From DQ towards DQG, one inequality at a time: the phosphonium ion (PH₄⁺) with P–H at 2.8 Å, (8e, 8o)

The model geometry is Td, with these bond lengths in Å: each P–H 1.40. From there P–H1, P–H2, P–H3 and P–H4 are set to 2.8 Å, the pieces moving rigidly. H is the Coulomb Hamiltonian of 8 electrons in the 8 natural orbitals of a ¹A₁ CASSCF/cc-pVDZ solution, with 5 inner orbitals (3 a₁, 1 b₁, 1 b₂) kept full. This finite model is defined by its integrals in double precision, and its lower bounds say nothing about the continuum.

Orbitals (C2v labels; main atomic weights):
1 (a₁): P 3s
2 (a₁): σ(P–H); H 1s 60%, P 3p 40%
3 (b₁): σ(P–H1, P–H2); H1/H2 1s 60%, P 3p 40%
4 (b₂): σ(P–H3, P–H4); H3/H4 1s 60%, P 3p 40%
5 (a₁): σ*(P–H); H 1s 98%
6 (a₁): σ*(P–H); P 3p 59%, H 1s 40%
7 (b₁): σ*(P–H1, P–H2); P 3p 59%, H1/H2 1s 40%
8 (b₂): σ*(P–H3, P–H4); P 3p 59%, H3/H4 1s 40%

The determinant Φ with occupations |22220000⟩ lies at −342.0171 hartree. E is H's lowest singlet eigenvalue, in millihartree (mEh) from there, and −E will be called the correlation energy. Starting from the DQ lower bound, how much does each short violated inequality of type G buy?

Energy bounds are rounded outwards (lower ones down, upper ones up). The gaps and percentages that follow come from the printed numbers.

⟨H⟩ is linear in the one- and two-electron density matrices (the moments), so its minimum under conditions that every state obeys is a lower bound, here certified in interval arithmetic. The minimizing moments are called the optimum. With annihilators a, occupations n = a†a and their total N, ⟨B†B⟩ ≥ 0 for any linear combination B of monomials aa (D), a†a† (Q) or a†a (G). The moments are spin-invariant, and obey the sum rules ⟨X(N − 8)⟩ = ⟨XS_z⟩ = 0 for X = 1 or a†a.

Full CI (492 ¹A₁ functions) gives a state Ψ with the leading weights |22220000⟩ 0.306, |21121010⟩ 0.065, |21211001⟩ 0.065, |22201100⟩ 0.033, |22021100⟩ 0.033, |22202000⟩ 0.031 and occupations 1.965, 1.387, 1.387, 1.387, 0.754, 0.374, 0.374, 0.374. With such a weight, Φ may lie well above the Hartree–Fock determinant, which would make relative gaps look smaller. Another singlet lies only about 19 mEh higher, so an optimum may resemble a mixture of states more than Ψ. Ψ proves E ≤ −371.0 and is numerically exact, so a lower bound's gap to that is its own slack. DQ gives E ≥ −1454.3, a gap of 292% of the correlation energy, and DQG gives E ≥ −403.0 (8.6%, in 0.09 s). Each step below finds a few monomials that expose a violation in the last optimum, imposes the condition on all their combinations (a small block of its matrix), and minimizes again. Progress is given as a share of the way from DQ to DQG. Moments are uncertified, and those of the DQ optimum include the occupations 1.000, 1.000, 1.000, 1.000, 1.000, 1.000, 1.000, 1.000.

Step 1. The optimum violates G on orbitals 1 [P 3s] and 5 [σ*(P–H)]. For B = a†₁↑a₅↓, B†B = (1−n₁↑)n₅↓ = n₅↓ − n₁↑n₅↓ has the mean 0.007 in Ψ, but −1.410 in that optimum. Then E ≥ −1450.2, up by 4.1, and 0.4% of the way.

Step 2. The optimum violates G on orbitals 3 [σ(P–H1, P–H2)] and 7 [σ*(P–H1, P–H2)]. For B = a†₃↑a₇↑, B†B = (1−n₃↑)n₇↑ = n₇↑ − n₃↑n₇↑ has the mean 0.138 in Ψ, but −0.669 in that optimum. Then E ≥ −1450.1, up by 0.1, and 0.4% of the way.

Step 3. The optimum violates G on orbitals 4 [σ(P–H3, P–H4)] and 8 [σ*(P–H3, P–H4)]. For B = a†₄↑a₈↑, B†B = (1−n₄↑)n₈↑ = n₈↑ − n₄↑n₈↑ has the mean 0.138 in Ψ, but −1.000 in that optimum. Then E ≥ −1449.4, up by 0.7, and 0.5% of the way.

Step 4. The optimum violates G on orbitals 3 [σ(P–H1, P–H2)] and 7 [σ*(P–H1, P–H2)]. Take B₁ = a†₇↓a₃↓ and B₂ = a†₃↑a₇↑.
rounded mean of | Ψ | after step 3
B₁†B₁ = n₃↓(1−n₇↓) = n₃↓ − n₃↓n₇↓ | 0.645 | 0.000
B₂†B₂ = (1−n₃↑)n₇↑ = n₇↑ − n₃↑n₇↑ | 0.138 | 0.000
B₁†B₂ = a†₃↓a₇↓a†₃↑a₇↑ = a†₃↑a†₃↓a₇↓a₇↑ | −0.170 | −0.533
In the last column B₁ has a mean square of about zero, which by Cauchy–Schwarz leaves no room for such a cross term. For B = B₁ + B₂, ⟨B†B⟩ = 0.000 + 0.000 − 2×0.533 = −1.066, against 0.443 in Ψ. Then E ≥ −1449.4, with no visible gain.

Step 5. The optimum violates G on orbitals 4 [σ(P–H3, P–H4)] and 8 [σ*(P–H3, P–H4)]. Take B₁ = a†₈↓a₄↓ and B₂ = a†₄↑a₈↑.
rounded mean of | Ψ | after step 4
B₁†B₁ = n₄↓(1−n₈↓) = n₄↓ − n₄↓n₈↓ | 0.645 | 0.000
B₂†B₂ = (1−n₄↑)n₈↑ = n₈↑ − n₄↑n₈↑ | 0.138 | 0.000
B₁†B₂ = a†₄↓a₈↓a†₄↑a₈↑ = a†₄↑a†₄↓a₈↓a₈↑ | −0.170 | −0.818
In the last column B₁ has a mean square of about zero, which by Cauchy–Schwarz leaves no room for such a cross term. For B = B₁ + B₂, ⟨B†B⟩ = 0.000 + 0.000 − 2×0.818 = −1.636, against 0.443 in Ψ. Then E ≥ −1448.8, up by 0.6, and 0.5% of the way.

Step 6. The optimum violates G on orbitals 2 [σ(P–H)], 4 [σ(P–H3, P–H4)], 6 [σ*(P–H)] and 8 [σ*(P–H3, P–H4)]. Take B₁ = a†₈↓a₂↓ and B₂ = a†₄↑a₆↑.
rounded mean of | Ψ | after step 5
B₁†B₁ = n₂↓(1−n₈↓) = n₂↓ − n₂↓n₈↓ | 0.607 | −0.040
B₂†B₂ = (1−n₄↑)n₆↑ = n₆↑ − n₄↑n₆↑ | 0.101 | −0.040
B₁†B₂ = a†₂↓a₈↓a†₄↑a₆↑ = −a†₂↓a†₄↑a₈↓a₆↑ | 0.081 | 0.492
The last column's −0.040 for B₁ is already impossible, and the cross term makes it worse. For B = B₁ − B₂, ⟨B†B⟩ = −0.040 − 0.040 − 2×0.492 = −1.064, against 0.546 in Ψ. Then E ≥ −1442.0, up by 6.8, and 1.2% of the way.

Step 7. The optimum violates G on orbitals 2 [σ(P–H)], 3 [σ(P–H1, P–H2)], 6 [σ*(P–H)] and 7 [σ*(P–H1, P–H2)]. Take B₁ = a†₆↓a₃↓ and B₂ = a†₂↑a₇↑.
rounded mean of | Ψ | after step 6
B₁†B₁ = n₃↓(1−n₆↓) = n₃↓ − n₃↓n₆↓ | 0.607 | −0.076
B₂†B₂ = (1−n₂↑)n₇↑ = n₇↑ − n₂↑n₇↑ | 0.101 | −0.150
B₁†B₂ = a†₃↓a₆↓a†₂↑a₇↑ = −a†₂↑a†₃↓a₇↑a₆↓ | −0.081 | −0.636
The last column's −0.150 for B₂ is already impossible, and the cross term makes it worse. For B = B₁ + B₂, ⟨B†B⟩ = −0.076 − 0.150 − 2×0.636 = −1.498, against 0.546 in Ψ. Then E ≥ −1431.6, up by 10.4, and 2.2% of the way.

Step 8. The optimum violates G on orbitals 2 [σ(P–H)] and 6 [σ*(P–H)]. Take B₁ = a†₆↓a₂↓ and B₂ = a†₂↑a₆↑.
rounded mean of | Ψ | after step 7
B₁†B₁ = n₂↓(1−n₆↓) = n₂↓ − n₂↓n₆↓ | 0.609 | −0.131
B₂†B₂ = (1−n₂↑)n₆↑ = n₆↑ − n₂↑n₆↑ | 0.102 | −0.131
B₁†B₂ = a†₂↓a₆↓a†₂↑a₆↑ = a†₂↑a†₂↓a₆↓a₆↑ | −0.102 | −0.743
The last column's −0.131 for B₁ is already impossible, and the cross term makes it worse. For B = B₁ + B₂, ⟨B†B⟩ = −0.131 − 0.131 − 2×0.743 = −1.748, against 0.507 in Ψ. Then E ≥ −1429.7, up by 1.9, and 2.3% of the way.

Step 9. The optimum violates G on orbitals 2 [σ(P–H)], 5 [σ*(P–H)] and 7 [σ*(P–H1, P–H2)]. Take B₁ = a†₂↑a₇↑ and B₂ = a†₅↑a₇↑.
rounded mean of | Ψ | after step 8
B₁†B₁ = (1−n₂↑)n₇↑ = n₇↑ − n₂↑n₇↑ | 0.101 | 0.051
B₂†B₂ = (1−n₅↑)n₇↑ = n₇↑ − n₅↑n₇↑ | 0.130 | −0.017
B₁†B₂ = −n₇↑a†₅↑a₂↑ | −0.017 | 0.474
The last column's −0.017 for B₂ is already impossible, and the cross term makes it worse. For B = B₁ − B₂, ⟨B†B⟩ = 0.051 − 0.017 − 2×0.474 = −0.914, against 0.265 in Ψ. Then E ≥ −1427.2, up by 2.5, and 2.6% of the way.

Step 10. The optimum violates G on orbitals 4 [σ(P–H3, P–H4)], 5 [σ*(P–H)] and 8 [σ*(P–H3, P–H4)]. Take B₁ = a†₅↑a₄↓ and B₂ = a†₅↑a₈↓.
rounded mean of | Ψ | after step 9
B₁†B₁ = n₄↓(1−n₅↑) = n₄↓ − n₄↓n₅↑ | 0.492 | 0.169
B₂†B₂ = (1−n₅↑)n₈↓ = n₈↓ − n₅↑n₈↓ | 0.076 | −0.110
B₁†B₂ = (1 − n₅↑)a†₄↓a₈↓ | −0.026 | −0.433
The last column's −0.110 for B₂ is already impossible, and the cross term makes it worse. For B = B₁ + B₂, ⟨B†B⟩ = 0.169 − 0.110 − 2×0.433 = −0.807, against 0.516 in Ψ. Then E ≥ −1425.5, up by 1.7, and 2.7% of the way.

Some later steps, taken in the same way:
step | type | the block's lowest eigenvalue | E ≥ | of the way | gap over −E
15 | G | −0.44 | −1417.9 | 3.5% | 282%
20 | G | −0.30 | −1405.6 | 4.6% | 279%
30 | G | −0.25 | −1347.6 | 10% | 263%
40 | G | −0.13 | −1299.5 | 15% | 250%

At step 10, withdrawing the block of step 1, 2, 3, 4, 5, 6, 7, 8, 9 or 10 would cost under 0.1, under 0.1, under 0.1, 3.2, 7.4, 8.3, 2.3, 2.4, 4.0 or 1.7 mEh. After step 40, the whole matrix still has an eigenvalue of −2.9 in G.